Ising network of five spins with a mode that reaches two spins

With Pauli matrices X, Y, Z, and no cut-off on the quanta, whose energy is the unit,
H = h + a†a + gV(a + a†), g = 0.5,
h = 0.25(X₁ + X₂ + X₃ + X₄ + X₅) − 0.5(Z₁Z₂ + Z₂Z₃ + Z₂Z₄ + Z₂Z₅ + Z₃Z₄ + Z₃Z₅ + Z₄Z₅),
V = Z₁ + Z₅.
Enclose the lowest energy E.

Bounds are rounded outwards (lower ones down, upper ones up). Gaps come from the printed numbers.

h has the lowest level −3.639. With |A|² = A†A, dropping |a + gV|² leaves h − 0.25V² ≥ −4.6047, where
V² = 2 + 2Z₁Z₅.
The bound ignores the commutators
C = [h, V] = −0.5i(Y₁ + Y₅),
D = [V, C] = −X₁ − X₅,
C†C = 0.5 + 0.5Y₁Y₅.

Eigenstates have ⟨[H, Va]⟩ = ⟨(C − V)a − gV²⟩ = 0. Adding cg times this and its adjoint turns the square into |a + g(1 − c)V − gcC|², and leaves h − g²[(1 + c²)V² − c(1 − c)D + c²C†C]. Its lowest level, a lower bound on E for any c, is at least −4.6039 at c = 0.01, −4.6033 at 0.02, −4.6030 at 0.03, −4.6031 at 0.05 and −4.6077 at 0.1 (near the best of eleven values tried, 20 ms in all). For c = 0.03 the operator is
h − 0.250225V² + 0.007275D − 0.000225C†C = −0.5005625 + 0.242725(X₁ + X₅) + 0.25(X₂ + X₃ + X₄) − 0.5(Z₁Z₂ + Z₂Z₃ + Z₂Z₄ + Z₂Z₅ + Z₃Z₄ + Z₃Z₅ + Z₄Z₅) − 0.0001125Y₁Y₅ − 0.50045Z₁Z₅.

The adiabatic bound works with the coordinate q = (a + a†)/2 instead. The zero-point energy of an oscillator of frequency κ gives a†a ≥ (1 − κ²)q² − (1 − κ)/2, and what is left can be minimized at each q. The lowest level of h + qV is concave in q, so it lies above its chords, and its slope is at most 2 in size. At q = 0, ±0.2, …, ±1.2 it is at least −3.64, −4.02, −4.409, −4.801, −5.195, −5.591, −5.988. With κ = 0.25 the worst piece is −3.606 − 1.985q + 0.9375q² − 0.375, at q ≈ 1.059, so E ≥ −5.032. A finer and wider grid gives −5.0312 at κ = 0.25, and a coherent state at q = 1 gives E ≤ −4.590.

Ritz gives −4.226 with 1 quantum, −4.460 with 2, −4.582 with 4 and −4.5933936 with 8. From below, E ≥ x if every 32×32 pivot Fₙ = h + n − x − (n + 1)g²VFₙ₊₁⁻¹V is positive, where a completed square shows Fₙ ≥ n/2 for large n. With that and Ritz at 18 quanta, E is in [−4.5934009, −4.5934008] (70 ms). Relative to the shift from h's level (≈ 0.954) the gaps are 1.2% (square), 1.0% (commutator) and 46% (adiabatic).

uncertified means | h | V² | D | C†C
lowest level at c = 0 | −3.62 | 3.92 | 0.38 | 0.49
at c = 0.03 | −3.62 | 3.93 | 0.37 | 0.49
Ritz state, with ⟨a†a⟩ ≈ 0.98 | −3.61 | 3.95 | 0.29 | 0.50

As g varies, with the lower bounds on the left:
g | square | commutator (c) | adiabatic (κ) | E | coherent state
0.125 | −3.698 | −3.698 (0.05) | −3.892 (0.75) | [−3.697, −3.696] | −3.693
0.25 | −3.877 | −3.876 (0.05) | −4.194 (0.55) | [−3.871, −3.870] | −3.866
0.375 | −4.178 | −4.177 (0.05) | −4.566 (0.35) | [−4.169, −4.168] | −4.164
0.5 | −4.605 | −4.603 (0.03) | −5.032 (0.25) | [−4.594, −4.593] | −4.590
0.75 | −5.839 | −5.838 (0.03) | −6.300 (0.1) | [−5.829, −5.828] | −5.826
1 | −7.579 | −7.578 (0.02) | −8.055 (0.05) | [−7.571, −7.570] | −7.569